# Ruling out fractional charges with products of consecutive integers: three Si–H σ bonds and two Si–Si σ bonds of trisilane

Trisilane (H₈Si₃, SMILES [SiH3][SiH2][SiH3], with its heavy atoms numbered from the left). Bond lengths in Å: Si1–Si2, Si2–Si3 2.31; Si1–H4, Si2–H7, Si2–H8 1.47. We keep 10 electrons in 10 atom-centred combinations of RHF/6-31G orbitals, and freeze the other 40. They are 1 = sp(Si1→H4), 2 = s(H4), 3 = sp(Si2→H7), 4 = s(H7), 5 = sp(Si2→H8), 6 = s(H8), 7 = sp(Si1→Si2), 8 = sp(Si2→Si1), 9 = sp(Si2→Si3), 10 = sp(Si3→Si2). Only h_pp and the Coulomb integrals (pp|qq) are kept, with the mean field of the other repulsion integrals included in h.

H = Σ h_pq E_pq + ½ Σ (pq|rs) (E_pq E_rs − δ_qr E_ps), where E_pq = a†_p↑ a_q↑ + a†_p↓ a_q↓. It is defined by these rounded integrals, in millihartree, with h_pq = h_qp and (pq|rs) = (qp|rs) = (rs|pq). Any others are zero.
h1,1 = −2312, h2,2 = −2217, h3,3 = −2957, h4,4 = −2608, h5,5 = −2951, h6,6 = −2585, h7,7 = −2589, h8,8 = −3069, h9,9 = −2988, h10,10 = −2203
(1,1|1,1) = 462, (1,1|2,2) = 383, (1,1|3,3) = 194, (1,1|4,4) = 160, (1,1|5,5) = 192, (1,1|6,6) = 154, (1,1|7,7) = 388, (1,1|8,8) = 240, (1,1|9,9) = 189, (1,1|10,10) = 143, (2,2|2,2) = 809, (2,2|3,3) = 159, (2,2|4,4) = 141, (2,2|5,5) = 154, (2,2|6,6) = 121, (2,2|7,7) = 278, (2,2|8,8) = 186, (2,2|9,9) = 156, (2,2|10,10) = 130, (3,3|3,3) = 466, (3,3|4,4) = 383, (3,3|5,5) = 399, (3,3|6,6) = 287, (3,3|7,7) = 240, (3,3|8,8) = 392, (3,3|9,9) = 392, (3,3|10,10) = 240, (4,4|4,4) = 810, (4,4|5,5) = 287, (4,4|6,6) = 215, (4,4|7,7) = 186, (4,4|8,8) = 278, (4,4|9,9) = 278, (4,4|10,10) = 186, (5,5|5,5) = 467, (5,5|6,6) = 384, (5,5|7,7) = 240, (5,5|8,8) = 393, (5,5|9,9) = 392, (5,5|10,10) = 240, (6,6|6,6) = 812, (6,6|7,7) = 186, (6,6|8,8) = 278, (6,6|9,9) = 278, (6,6|10,10) = 186, (7,7|7,7) = 472, (7,7|8,8) = 315, (7,7|9,9) = 233, (7,7|10,10) = 163, (8,8|8,8) = 476, (8,8|9,9) = 384, (8,8|10,10) = 233, (9,9|9,9) = 474, (9,9|10,10) = 315, (10,10|10,10) = 471

Proved bounds with decimals are rounded down, and the gaps between bounds come from the printed numbers. Means, estimates and other approximate numbers below are rounded one at a time, so a list of them can miss its exact total in the last digit, and one that shows as zero may just be small. The bounds and gains that are used to compare choices come from unrounded coefficients, so a proof with rounded ones can differ from them. Choices that are combined are tuned again together, so their gains do not simply add.

With no hopping, H depends only on the occupations n_p, which are 0, 1 or 2 and add up to 10:
H = Σ h_pp n_p + ½ Σ (pp|pp) n_p (n_p − 1) + Σ_{p<q} (pp|qq) n_p n_q.
Its lowest value E belongs to the best way of assigning whole electrons to the atoms' orbitals. Finding that is hard in general, and a lower bound that is to stay tight as a real molecule's bonds are pulled apart has to solve a problem of this type. The aim is to prove which assignment is best without listing them all.

## Letting the occupations be any real numbers

Eliminate n10 with the total, and complete the square in each of the others. The weights are all positive, and the constant that is left gives E ≥ −15223.5. All the squares vanish when every orbital has the same potential, as in electronegativity equalization, which happens at
n ≈ (0.30, 1.17, 0.25, 1.15, 0.21, 1.16, 1.48, 1.58, 1.71, 0.99).

## A good assignment

Rounding these so as to keep their total gives the occupations 0101012221, with the energy −15146. Now try moving one electron at a time.
From 0101012221, the best moves change the energy by −18 for 7 → 1, −12 for 8 → 3, −9 for 8 → 5 and 21 for 9 → 3. Take 7 → 1.
From 1101011221, the best moves change the energy by 18 for 1 → 7, 17 for 8 → 3, 18 for 8 → 5 and 19 for 9 → 3. None of them lowers it, so E ≤ −15164.

## Using that they are integers

Any sum q of occupations, with signs, is an integer, so (q − k)(q − k − 1) ≥ 0 for every integer k. Products of any two of the n_p and 2 − n_p are nonnegative too. We may subtract positive multiples of these from H, so long as its quadratic part stays positive, and complete the squares again. A product can help only if it is negative where the bound is now reached. And if the proof is to be exact, the product must be zero for the best assignment.

So in each round we use the unrounded occupations to evaluate (q − k)(q − k − 1) for every short sum q, with the k that makes it lowest, and every product of two of the n_p and 2 − n_p. Each table below has up to ten of the negative ones, picked to favour those that are short, strongly negative, and zero for our assignment. Rounding their tuned multiples can make the quadratic part negative, so we try five choices of safety margin and number of decimals, and keep the first whose bound rounds up to the highest integer.

## Round 1

With sums of up to four occupations, there are 2450 products to choose from.

| product | its value there | gain, if it alone is added (computed) |
| --- | --- | --- |
| (n2 − 1)(n2 − 2) | −0.14 | 7 |
| (n4 − 1)(n4 − 2) | −0.13 | 5 |
| (n6 − 1)(n6 − 2) | −0.13 | 6 |
| (n7 − 1)(n7 − 2) | −0.25 | 12 |
| (n8 − 1)(n8 − 2) | −0.24 | 7 |
| (n9 − 1)(n9 − 2) | −0.21 | 4 |
| n1 (n1 − 1) | −0.21 | 5 |
| n3 (n3 − 1) | −0.19 | 2 |
| n5 (n5 − 1) | −0.17 | 2 |
| (n1 + n5)(n1 + n5 − 1) | −0.25 | 5 |

Each of these is zero for 1101011221.

Tuning all the multiples together, and leaving out those that add little, subtract
76.3(n2 − 1)(n2 − 2) + 94(n4 − 1)(n4 − 2) + 101.2(n6 − 1)(n6 − 2) + 28.2(n8 − 1)(n8 − 2) + 26.1(n9 − 1)(n9 − 2) + 42.3 n1 (n1 − 1) + 22.3 n3 (n3 − 1) + 21.8 n5 (n5 − 1)
Completing the squares exactly then gives E ≥ −15171.6.

## Round 2

With the best multiples the quadratic part becomes flat in some directions, so the bound is now reached on a whole line or plane, and what matters is a product's mean over a distribution there. The distribution that the products so far can't rule out has means and variances of about
(0.51, 1.02, 0.27, 1.01, 0.20, 1.01, 1.43, 1.57, 2.00, 0.97) and (0.25, 0.02, 0.20, 0.01, 0.16, 0.01, 0.21, 0.24, 0.00, 0.00).

| product | its mean there | gain, if it alone is added (computed) |
| --- | --- | --- |
| (n1 + n2 − 1)(n1 + n2 − 2) | −0.13 | 5 |
| (n2 + n8 − 2)(n2 + n8 − 3) | −0.12 | 2 |
| (n2 − n7 + 1)(n2 − n7) | −0.15 | 2 |
| (n1 + n2 − n4)(n1 + n2 − n4 − 1) | −0.17 | 1 |
| (n1 + n2 − n9 + 1)(n1 + n2 − n9) | −0.16 | 0 |
| (n2 + n10 − n7)(n2 + n10 − n7 − 1) | −0.16 | 1 |
| (n2 + n8 − n4 − 1)(n2 + n8 − n4 − 2) | −0.16 | 1 |
| (n2 − n4 − n7 + 2)(n2 − n4 − n7 + 1) | −0.18 | 1 |
| (n2 − n6 − n7 + 2)(n2 − n6 − n7 + 1) | −0.17 | 1 |
| (n2 − n7 − n9 + 3)(n2 − n7 − n9 + 2) | −0.18 | 0 |

Each of these is zero for 1101011221.

Tuning all the multiples together, and leaving out those that add little, subtract in all
94(n2 − 1)(n2 − 2) + 101(n4 − 1)(n4 − 2) + 106(n6 − 1)(n6 − 2) + 27(n9 − 1)(n9 − 2) + 22 n3 (n3 − 1) + 21 n5 (n5 − 1) + 65(n1 + n2 − 1)(n1 + n2 − 2) + 26(n2 + n8 − 2)(n2 + n8 − 3)
Completing the squares exactly then gives E ≥ −15167.8.

## Round 3

With the best multiples the quadratic part becomes flat in some directions, so the bound is now reached on a whole line or plane, and what matters is a product's mean over a distribution there. The distribution that the products so far can't rule out has means and variances of about
(0.97, 1.00, 0.15, 1.01, 0.11, 1.01, 0.98, 1.84, 2.00, 0.94) and (0.01, 0.00, 0.13, 0.01, 0.10, 0.01, 0.05, 0.10, 0.00, 0.00).

| product | its mean there | gain, if it alone is added (computed) |
| --- | --- | --- |
| n10 (n10 − 1) | −0.06 | 1 |
| (n7 + n8 − 2)(n7 + n8 − 3) | −0.14 | 1 |
| (n8 + n10 − 2)(n8 + n10 − 3) | −0.09 | 1 |
| (n3 + n5 − n7 + 1)(n3 + n5 − n7) | −0.18 | 0 |
| (n7 + n8 + n10 − 3)(n7 + n8 + n10 − 4) | −0.18 | 1 |
| (n1 + n3 + n5 − n7)(n1 + n3 + n5 − n7 − 1) | −0.19 | 0 |
| (n2 + n3 + n5 − n7)(n2 + n3 + n5 − n7 − 1) | −0.19 | 0 |
| (n3 + n4 + n5 − n7)(n3 + n4 + n5 − n7 − 1) | −0.19 | 0 |
| (n3 + n5 + n9 − n7 − 1)(n3 + n5 + n9 − n7 − 2) | −0.19 | 1 |
| (n3 + n5 − n7 − n10 + 2)(n3 + n5 − n7 − n10 + 1) | −0.21 | 0 |

Each of these is zero for 1101011221.

Tuning all the multiples together, and leaving out those that add little, subtract in all
90.4(n2 − 1)(n2 − 2) + 105.2(n4 − 1)(n4 − 2) + 109(n6 − 1)(n6 − 2) + 29.6(n9 − 1)(n9 − 2) + 21.8 n3 (n3 − 1) + 20.4 n5 (n5 − 1) + 67.1(n1 + n2 − 1)(n1 + n2 − 2) + 16.5(n2 + n8 − 2)(n2 + n8 − 3) + 9.9(n8 + n10 − 2)(n8 + n10 − 3) + 4.9(n3 + n5 + n9 − n7 − 1)(n3 + n5 + n9 − n7 − 2)
Completing the squares exactly then gives E ≥ −15166.3.

## Round 4

With the best multiples the quadratic part becomes flat in some directions, so the bound is now reached on a whole line or plane, and what matters is a product's mean over a distribution there. The distribution that the products so far can't rule out has means and variances of about
(0.97, 1.00, 0.11, 1.01, 0.10, 1.01, 0.97, 1.91, 1.96, 0.97) and (0.04, 0.00, 0.10, 0.01, 0.09, 0.01, 0.01, 0.07, 0.04, 0.01).

| product | its mean there | gain, if it alone is added (computed) |
| --- | --- | --- |
| (n3 + n5)(n3 + n5 − 1) | −0.12 | 0 |
| (n5 − n9 + 2)(n5 − n9 + 1) | −0.11 | 0 |
| (n8 + n9 − 3)(n8 + n9 − 4) | −0.10 | 0 |
| (n1 + n8 + n9 − 4)(n1 + n8 + n9 − 5) | −0.13 | 0 |
| (n1 + n8 − n3 − 2)(n1 + n8 − n3 − 3) | −0.14 | 0 |
| (n1 − n3 − n5)(n1 − n3 − n5 − 1) | −0.18 | 0 |
| (n2 + n3 + n5 − 1)(n2 + n3 + n5 − 2) | −0.13 | 0 |
| (n3 + n4 + n5 − 1)(n3 + n4 + n5 − 2) | −0.14 | 0 |
| (n3 + n5 + n6 − 1)(n3 + n5 + n6 − 2) | −0.13 | 0 |
| (n3 + n5 + n7 − 1)(n3 + n5 + n7 − 2) | −0.13 | 0 |

Each of these is zero for 1101011221.

Tuning all the multiples together, and leaving out those that add little, subtract in all
84.6(n2 − 1)(n2 − 2) + 103.5(n4 − 1)(n4 − 2) + 107.7(n6 − 1)(n6 − 2) + 29.2(n9 − 1)(n9 − 2) + 22.2 n3 (n3 − 1) + 20.5 n5 (n5 − 1) + 67.5(n1 + n2 − 1)(n1 + n2 − 2) + 10.5(n2 + n8 − 2)(n2 + n8 − 3) + 14.3(n8 + n10 − 2)(n8 + n10 − 3) + 4.4(n3 + n5 + n9 − n7 − 1)(n3 + n5 + n9 − n7 − 2) + 2.8(n3 + n4 + n5 − 1)(n3 + n4 + n5 − 2)
Completing the squares exactly then gives E ≥ −15165.7.

Before leaving any out or rounding, this round's tuning reached about −15165.4 (computed, not proved). We allow at most four rounds, so we stop here.

## Result

Every assignment has an integer energy, so the bound can be rounded up. That proves that −15165 ≤ E ≤ −15164 for this Hamiltonian, which leaves open whether 1101011221 is the best assignment.

# The same method for three Si–H σ bonds and two Si–Si σ bonds of trisilane with its Si2–H7 and Si2–H8 bonds stretched to 1.75 Å

Trisilane (H₈Si₃, SMILES [SiH3][SiH2][SiH3], with its heavy atoms numbered from the left), with its Si2–H7 and Si2–H8 bonds stretched from 1.47 to 1.75 Å. Bond lengths in Å: Si1–Si2, Si2–Si3 2.31; Si1–H4 1.47. We keep 10 electrons in 10 atom-centred combinations of RHF/6-31G orbitals, and freeze the other 40. They are 1 = sp(Si1→H4), 2 = s(H4), 3 = sp(Si2→H7), 4 = s(H7), 5 = sp(Si2→H8), 6 = s(H8), 7 = sp(Si1→Si2), 8 = sp(Si2→Si1), 9 = sp(Si2→Si3), 10 = sp(Si3→Si2). Only h_pp and the Coulomb integrals (pp|qq) are kept, with the mean field of the other repulsion integrals included in h.

H = Σ h_pq E_pq + ½ Σ (pq|rs) (E_pq E_rs − δ_qr E_ps), where E_pq = a†_p↑ a_q↑ + a†_p↓ a_q↓. It is defined by these rounded integrals, in millihartree, with h_pq = h_qp and (pq|rs) = (qp|rs) = (rs|pq). Any others are zero.
h1,1 = −2297, h2,2 = −2205, h3,3 = −2884, h4,4 = −2412, h5,5 = −2879, h6,6 = −2387, h7,7 = −2559, h8,8 = −3023, h9,9 = −2937, h10,10 = −2171
(1,1|1,1) = 462, (1,1|2,2) = 384, (1,1|3,3) = 192, (1,1|4,4) = 152, (1,1|5,5) = 190, (1,1|6,6) = 146, (1,1|7,7) = 389, (1,1|8,8) = 242, (1,1|9,9) = 188, (1,1|10,10) = 143, (2,2|2,2) = 809, (2,2|3,3) = 158, (2,2|4,4) = 136, (2,2|5,5) = 152, (2,2|6,6) = 115, (2,2|7,7) = 278, (2,2|8,8) = 187, (2,2|9,9) = 155, (2,2|10,10) = 130, (3,3|3,3) = 457, (3,3|4,4) = 344, (3,3|5,5) = 385, (3,3|6,6) = 254, (3,3|7,7) = 236, (3,3|8,8) = 385, (3,3|9,9) = 385, (3,3|10,10) = 236, (4,4|4,4) = 744, (4,4|5,5) = 254, (4,4|6,6) = 184, (4,4|7,7) = 173, (4,4|8,8) = 249, (4,4|9,9) = 249, (4,4|10,10) = 173, (5,5|5,5) = 458, (5,5|6,6) = 345, (5,5|7,7) = 236, (5,5|8,8) = 386, (5,5|9,9) = 385, (5,5|10,10) = 236, (6,6|6,6) = 746, (6,6|7,7) = 173, (6,6|8,8) = 250, (6,6|9,9) = 249, (6,6|10,10) = 173, (7,7|7,7) = 470, (7,7|8,8) = 317, (7,7|9,9) = 230, (7,7|10,10) = 163, (8,8|8,8) = 484, (8,8|9,9) = 382, (8,8|10,10) = 231, (9,9|9,9) = 483, (9,9|10,10) = 317, (10,10|10,10) = 470

With no hopping, H depends only on the occupations n_p, which are 0, 1 or 2 and add up to 10:
H = Σ h_pp n_p + ½ Σ (pp|pp) n_p (n_p − 1) + Σ_{p<q} (pp|qq) n_p n_q.
Its lowest value E belongs to the best way of assigning whole electrons to the atoms' orbitals.

## Letting the occupations be any real numbers

Eliminate n10 with the total, and complete the square in each of the others. The weights are all positive, and the constant that is left gives E ≥ −14906.5. All the squares vanish when every orbital has the same potential, as in electronegativity equalization, which happens at
n ≈ (0.24, 1.16, 0.45, 1.13, 0.46, 1.13, 1.51, 1.39, 1.56, 0.95).

## A good assignment

Rounding these so as to keep their total gives the occupations 0101112121, with the energy −14841. Now try moving one electron at a time.
From 0101112121, the best moves change the energy by −1 for 5 → 3, 14 for 7 → 1, −8 for 9 → 3 and 37 for 9 → 8. Take 9 → 3.
From 0111112111, the best moves change the energy by 8 for 3 → 9, 43 for 5 → 8, 7 for 5 → 9 and 12 for 7 → 1. None of them lowers it, so E ≤ −14849.

## Round 1

With sums of up to four occupations, there are 2450 products to choose from.

| product | its value there | gain, if it alone is added (computed) |
| --- | --- | --- |
| (n2 − 1)(n2 − 2) | −0.14 | 6 |
| (n7 − 1)(n7 − 2) | −0.25 | 12 |
| (n8 − 1)(n8 − 2) | −0.24 | 7 |
| (n9 − 1)(n9 − 2) | −0.25 | 9 |
| n1 (n1 − 1) | −0.18 | 3 |
| n3 (n3 − 1) | −0.25 | 8 |
| n5 (n5 − 1) | −0.25 | 8 |
| (n4 + n8 − 2)(n4 + n8 − 3) | −0.25 | 8 |
| (n6 + n8 − 2)(n6 + n8 − 3) | −0.25 | 8 |
| (n9 + n10 − 2)(n9 + n10 − 3) | −0.25 | 15 |

Each of these is zero for 0111112111.

Tuning all the multiples together, and leaving out those that add little, subtract
90(n2 − 1)(n2 − 2) + 22(n7 − 1)(n7 − 2) + 24(n8 − 1)(n8 − 2) + 23 n1 (n1 − 1) + 28 n3 (n3 − 1) + 29 n5 (n5 − 1) + 43(n9 + n10 − 2)(n9 + n10 − 3)
Completing the squares exactly then gives E ≥ −14859.4.

## Round 2

With the best multiples the quadratic part becomes flat in some directions, so the bound is now reached on a whole line or plane, and what matters is a product's mean over a distribution there. The distribution that the products so far can't rule out has means and variances of about
(0.25, 1.01, 0.01, 1.21, 0.50, 1.13, 1.66, 1.24, 2.02, 0.98) and (0.19, 0.01, 0.01, 0.00, 0.25, 0.01, 0.23, 0.18, 0.00, 0.00).

| product | its mean there | gain, if it alone is added (computed) |
| --- | --- | --- |
| (n4 − 1)(n4 − 2) | −0.17 | 3 |
| (n6 − 1)(n6 − 2) | −0.10 | 2 |
| (n1 + n5)(n1 + n5 − 1) | −0.18 | 0 |
| (n2 + n4 − 2)(n2 + n4 − 3) | −0.16 | 2 |
| (n3 + n4 − 1)(n3 + n4 − 2) | −0.17 | 1 |
| (n4 + n10 − 2)(n4 + n10 − 3) | −0.16 | 1 |
| (n4 + n6 − 2)(n4 + n6 − 3) | −0.22 | 7 |
| (n4 − n10)(n4 − n10 − 1) | −0.18 | 2 |
| (n5 + n8 − 1)(n5 + n8 − 2) | −0.19 | 0 |
| (n2 + n4 + n6 − 3)(n2 + n4 + n6 − 4) | −0.23 | 7 |

Each of these is zero for 0111112111.

Tuning all the multiples together, and leaving out those that add little, subtract in all
82(n2 − 1)(n2 − 2) + 28.3(n7 − 1)(n7 − 2) + 15.7(n8 − 1)(n8 − 2) + 21.5 n1 (n1 − 1) + 28.8 n3 (n3 − 1) + 28.8 n5 (n5 − 1) + 46.3(n9 + n10 − 2)(n9 + n10 − 3) + 24.7(n4 + n6 − 2)(n4 + n6 − 3) + 14(n2 + n4 + n6 − 3)(n2 + n4 + n6 − 4)
Completing the squares exactly then gives E ≥ −14851.5.

## Round 3

With the best multiples the quadratic part becomes flat in some directions, so the bound is now reached on a whole line or plane, and what matters is a product's mean over a distribution there. The distribution that the products so far can't rule out has means and variances of about
(0.29, 1.01, 0.82, 1.02, 0.99, 0.99, 1.70, 1.07, 1.12, 0.98) and (0.20, 0.01, 0.15, 0.01, 0.01, 0.00, 0.21, 0.07, 0.09, 0.00).

| product | its mean there | gain, if it alone is added (computed) |
| --- | --- | --- |
| (n1 + n2 − 1)(n1 + n2 − 2) | −0.09 | 2 |
| (n1 − n8 + 1)(n1 − n8) | −0.12 | 1 |
| (n7 + n8 − 2)(n7 + n8 − 3) | −0.13 | 1 |
| (n1 + n2 + n5 − 2)(n1 + n2 + n5 − 3) | −0.14 | 0 |
| (n1 + n2 − n8)(n1 + n2 − n8 − 1) | −0.16 | 1 |
| (n1 + n9 − n8)(n1 + n9 − n8 − 1) | −0.17 | 0 |
| (n2 − n7 − n8 + 2)(n2 − n7 − n8 + 1) | −0.17 | 1 |
| (n6 + n7 + n8 − 3)(n6 + n7 + n8 − 4) | −0.14 | 0 |
| (n7 + n8 + n10 − 3)(n7 + n8 + n10 − 4) | −0.14 | 1 |
| (n7 + n8 − n9 − 1)(n7 + n8 − n9 − 2) | −0.16 | 0 |

Each of these is zero for 0111112111.

Tuning all the multiples together, and leaving out those that add little, subtract in all
57.7(n2 − 1)(n2 − 2) + 18.9(n7 − 1)(n7 − 2) + 14.5(n8 − 1)(n8 − 2) + 28.7 n3 (n3 − 1) + 29.1 n5 (n5 − 1) + 42.5(n9 + n10 − 2)(n9 + n10 − 3) + 43.4(n2 + n4 + n6 − 3)(n2 + n4 + n6 − 4) + 42.1(n1 + n2 − 1)(n1 + n2 − 2) + 4.3(n1 + n9 − n8)(n1 + n9 − n8 − 1)
Completing the squares exactly then gives E ≥ −14849.3.

## Result

Every assignment has an integer energy, so the bound can be rounded up. That proves that E = −14849 exactly for this Hamiltonian, and that no assignment is better than 0111112111. Letting the occupations be any real numbers made the first bound too low by about 58 millihartree.

# The same method for three Si–H σ bonds and two Si–Si σ bonds of trisilane with its Si2–H7 and Si2–H8 bonds stretched to 3.10 Å

Trisilane (H₈Si₃, SMILES [SiH3][SiH2][SiH3], with its heavy atoms numbered from the left), with its Si2–H7 and Si2–H8 bonds stretched from 1.47 to 3.10 Å. Bond lengths in Å: Si1–Si2, Si2–Si3 2.31; Si1–H4 1.47. We keep 10 electrons in 10 atom-centred combinations of RHF/6-31G orbitals, and freeze the other 40. They are 1 = sp(Si1→H4), 2 = s(H4), 3 = p(Si2→H7), 4 = s(H7), 5 = p(Si2→H8), 6 = s(H8), 7 = sp(Si1→Si2), 8 = sp(Si2→Si1), 9 = sp(Si2→Si3), 10 = sp(Si3→Si2). Only h_pp and the Coulomb integrals (pp|qq) are kept, with the mean field of the other repulsion integrals included in h.

H = Σ h_pq E_pq + ½ Σ (pq|rs) (E_pq E_rs − δ_qr E_ps), where E_pq = a†_p↑ a_q↑ + a†_p↓ a_q↓. It is defined by these rounded integrals, in millihartree, with h_pq = h_qp and (pq|rs) = (qp|rs) = (rs|pq). Any others are zero.
h1,1 = −2235, h2,2 = −2155, h3,3 = −2549, h4,4 = −1802, h5,5 = −2549, h6,6 = −1776, h7,7 = −2437, h8,8 = −2848, h9,9 = −2749, h10,10 = −2047
(1,1|1,1) = 466, (1,1|2,2) = 385, (1,1|3,3) = 187, (1,1|4,4) = 121, (1,1|5,5) = 186, (1,1|6,6) = 114, (1,1|7,7) = 389, (1,1|8,8) = 246, (1,1|9,9) = 182, (1,1|10,10) = 143, (2,2|2,2) = 809, (2,2|3,3) = 154, (2,2|4,4) = 114, (2,2|5,5) = 150, (2,2|6,6) = 93, (2,2|7,7) = 278, (2,2|8,8) = 188, (2,2|9,9) = 151, (2,2|10,10) = 129, (3,3|3,3) = 393, (3,3|4,4) = 214, (3,3|5,5) = 333, (3,3|6,6) = 163, (3,3|7,7) = 225, (3,3|8,8) = 362, (3,3|9,9) = 362, (3,3|10,10) = 224, (4,4|4,4) = 605, (4,4|5,5) = 163, (4,4|6,6) = 111, (4,4|7,7) = 130, (4,4|8,8) = 165, (4,4|9,9) = 165, (4,4|10,10) = 129, (5,5|5,5) = 396, (5,5|6,6) = 214, (5,5|7,7) = 224, (5,5|8,8) = 363, (5,5|9,9) = 363, (5,5|10,10) = 225, (6,6|6,6) = 610, (6,6|7,7) = 128, (6,6|8,8) = 165, (6,6|9,9) = 165, (6,6|10,10) = 129, (7,7|7,7) = 462, (7,7|8,8) = 317, (7,7|9,9) = 221, (7,7|10,10) = 160, (8,8|8,8) = 505, (8,8|9,9) = 367, (8,8|10,10) = 221, (9,9|9,9) = 503, (9,9|10,10) = 317, (10,10|10,10) = 462

With no hopping, H depends only on the occupations n_p, which are 0, 1 or 2 and add up to 10:
H = Σ h_pp n_p + ½ Σ (pp|pp) n_p (n_p − 1) + Σ_{p<q} (pp|qq) n_p n_q.
Its lowest value E belongs to the best way of assigning whole electrons to the atoms' orbitals.

## Letting the occupations be any real numbers

Eliminate n10 with the total, and complete the square in each of the others. The weights are all positive, and the constant that is left gives E ≥ −13693.6. All the squares vanish when every orbital has the same potential, as in electronegativity equalization, which happens at
n ≈ (0.31, 1.13, 0.37, 1.18, 0.41, 1.18, 1.36, 1.55, 1.65, 0.85).

## A good assignment

Rounding these so as to keep their total gives the occupations 0101111221, with the energy −13505. Now try moving one electron at a time.
From 0101111221, the best moves change the energy by −106 for 5 → 1, −97 for 8 → 1, −106 for 8 → 7 and −93 for 9 → 1. Take 5 → 1.
From 1101011221, the best moves change the energy by 11 for 8 → 3, 9 for 8 → 5, 15 for 9 → 3 and 13 for 9 → 5. None of them lowers it, so E ≤ −13611.

## Round 1

With sums of up to four occupations, there are 2450 products to choose from.

| product | its value there | gain, if it alone is added (computed) |
| --- | --- | --- |
| (n4 − 1)(n4 − 2) | −0.15 | 8 |
| (n6 − 1)(n6 − 2) | −0.15 | 8 |
| (n7 − 1)(n7 − 2) | −0.23 | 7 |
| (n8 − 1)(n8 − 2) | −0.25 | 11 |
| (n9 − 1)(n9 − 2) | −0.23 | 7 |
| n1 (n1 − 1) | −0.21 | 5 |
| n10 (n10 − 1) | −0.13 | 3 |
| n3 (n3 − 1) | −0.23 | 5 |
| n5 (n5 − 1) | −0.24 | 6 |
| (n1 + n4 − 1)(n1 + n4 − 2) | −0.25 | 11 |

Each of these is zero for 1101011221.

Tuning all the multiples together, and leaving out those that add little, subtract
104(n4 − 1)(n4 − 2) + 91.4(n6 − 1)(n6 − 2) + 34.7(n7 − 1)(n7 − 2) + 37.9(n9 − 1)(n9 − 2) + 20 n1 (n1 − 1) + 26 n3 (n3 − 1) + 26.6 n5 (n5 − 1)
Completing the squares exactly then gives E ≥ −13640.0.

## Round 2

With the best multiples the quadratic part becomes flat in some directions, so the bound is now reached on a whole line or plane, and what matters is a product's mean over a distribution there. The distribution that the products so far can't rule out has means and variances of about
(0.30, 1.17, 0.46, 1.01, 0.75, 1.01, 1.41, 1.43, 1.54, 0.92) and (0.21, 0.00, 0.25, 0.01, 0.19, 0.01, 0.24, 0.08, 0.25, 0.01).

| product | its mean there | gain, if it alone is added (computed) |
| --- | --- | --- |
| (n2 − 1)(n2 − 2) | −0.13 | 5 |
| (n8 − 1)(n8 − 2) | −0.16 | 2 |
| (n1 + n7 − 1)(n1 + n7 − 2) | −0.21 | 6 |
| (n1 − n9 + 2)(n1 − n9 + 1) | −0.18 | 0 |
| (n2 + n8 − 2)(n2 + n8 − 3) | −0.19 | 3 |
| (n2 − n10)(n2 − n10 − 1) | −0.18 | 3 |
| (n4 − n8 + 1)(n4 − n8) | −0.20 | 4 |
| (n6 − n8 + 1)(n6 − n8) | −0.20 | 3 |
| (n8 + n10 − 2)(n8 + n10 − 3) | −0.19 | 2 |
| (n2 + n8 + n10 − 3)(n2 + n8 + n10 − 4) | −0.24 | 5 |

Each of these is zero for 1101011221.

Tuning all the multiples together, and leaving out those that add little, subtract in all
86.7(n4 − 1)(n4 − 2) + 66.1(n6 − 1)(n6 − 2) + 18.3(n7 − 1)(n7 − 2) + 37(n9 − 1)(n9 − 2) + 33.9 n1 (n1 − 1) + 25.5 n3 (n3 − 1) + 27.8 n5 (n5 − 1) + 39.2(n1 + n7 − 1)(n1 + n7 − 2) + 33.8(n2 − n10)(n2 − n10 − 1) + 19.6(n2 + n8 + n10 − 3)(n2 + n8 + n10 − 4)
Completing the squares exactly then gives E ≥ −13626.4.
With the best unrounded multiples, the bound is reached at occupations that round to 0111112111, whose energy is −13622. That is better than our assignment, so take it instead.

## Round 3

With the best multiples the quadratic part becomes flat in some directions, so the bound is now reached on a whole line or plane, and what matters is a product's mean over a distribution there. The distribution that the products so far can't rule out has means and variances of about
(0.23, 1.05, 0.51, 1.01, 0.95, 1.00, 1.77, 1.09, 1.47, 0.92) and (0.18, 0.01, 0.25, 0.01, 0.04, 0.00, 0.18, 0.02, 0.25, 0.05).

| product | its mean there | gain, if it alone is added (computed) |
| --- | --- | --- |
| (n1 + n9 − 1)(n1 + n9 − 2) | −0.19 | 0 |
| (n1 − n10 + 1)(n1 − n10) | −0.17 | 0 |
| (n1 − n3 + 1)(n1 − n3) | −0.19 | 0 |
| (n3 + n7 − 2)(n3 + n7 − 3) | −0.19 | 0 |
| (n3 − n10 + 1)(n3 − n10) | −0.16 | 0 |
| (n7 + n10 − 2)(n7 + n10 − 3) | −0.17 | 1 |
| (n7 − n9)(n7 − n9 − 1) | −0.19 | 0 |
| (n9 + n10 − 2)(n9 + n10 − 3) | −0.16 | 2 |
| (n2 + n3 + n7 − 3)(n2 + n3 + n7 − 4) | −0.22 | 0 |
| (n8 + n9 + n10 − 3)(n8 + n9 + n10 − 4) | −0.22 | 0 |

Each of these is zero for 0111112111.

Tuning all the multiples together, and leaving out those that add little, subtract in all
79.1(n4 − 1)(n4 − 2) + 72.8(n6 − 1)(n6 − 2) + 17.9(n7 − 1)(n7 − 2) + 29.3(n9 − 1)(n9 − 2) + 35 n1 (n1 − 1) + 22.1 n3 (n3 − 1) + 22 n5 (n5 − 1) + 36.9(n1 + n7 − 1)(n1 + n7 − 2) + 35.8(n2 − n10)(n2 − n10 − 1) + 21.7(n2 + n8 + n10 − 3)(n2 + n8 + n10 − 4) + 19.9(n9 + n10 − 2)(n9 + n10 − 3)
Completing the squares exactly then gives E ≥ −13624.7.

## Round 4

With the best multiples the quadratic part becomes flat in some directions, so the bound is now reached on a whole line or plane, and what matters is a product's mean over a distribution there. The distribution that the products so far can't rule out has means and variances of about
(0.39, 1.01, 0.69, 1.01, 0.80, 1.00, 1.60, 1.17, 1.36, 0.97) and (0.24, 0.01, 0.21, 0.01, 0.16, 0.00, 0.24, 0.13, 0.23, 0.01).

| product | its mean there | gain, if it alone is added (computed) |
| --- | --- | --- |
| (n1 + n2 − 1)(n1 + n2 − 2) | −0.09 | 2 |
| (n5 + n9 − 2)(n5 + n9 − 3) | −0.11 | 0 |
| (n7 + n8 − 2)(n7 + n8 − 3) | −0.10 | 0 |
| (n1 + n2 − n10)(n1 + n2 − n10 − 1) | −0.15 | 1 |
| (n2 − n7 − n8 + 2)(n2 − n7 − n8 + 1) | −0.15 | 0 |
| (n7 + n8 + n10 − 3)(n7 + n8 + n10 − 4) | −0.16 | 0 |
| (n1 + n2 + n3 + n9 − 3)(n1 + n2 + n3 + n9 − 4) | −0.15 | 0 |
| (n1 + n5 + n9 − n8 − 1)(n1 + n5 + n9 − n8 − 2) | −0.21 | 0 |
| (n3 + n7 + n8 − n5 − 2)(n3 + n7 + n8 − n5 − 3) | −0.18 | 0 |
| (n5 + n9 − n7 − n8 + 1)(n5 + n9 − n7 − n8) | −0.23 | 0 |

Each of these is zero for 0111112111.

Tuning all the multiples together, and leaving out those that add little, subtract in all
73(n4 − 1)(n4 − 2) + 70(n6 − 1)(n6 − 2) + 23(n9 − 1)(n9 − 2) + 9 n1 (n1 − 1) + 17 n3 (n3 − 1) + 20 n5 (n5 − 1) + 44(n1 + n7 − 1)(n1 + n7 − 2) + 35(n2 − n10)(n2 − n10 − 1) + 22(n2 + n8 + n10 − 3)(n2 + n8 + n10 − 4) + 29(n9 + n10 − 2)(n9 + n10 − 3) + 55(n1 + n2 − 1)(n1 + n2 − 2) + 5(n5 + n9 − 2)(n5 + n9 − 3)
Completing the squares exactly then gives E ≥ −13622.8.

## Result

Every assignment has an integer energy, so the bound can be rounded up. That proves that E = −13622 exactly for this Hamiltonian, and that no assignment is better than 0111112111. Letting the occupations be any real numbers made the first bound too low by about 72 millihartree.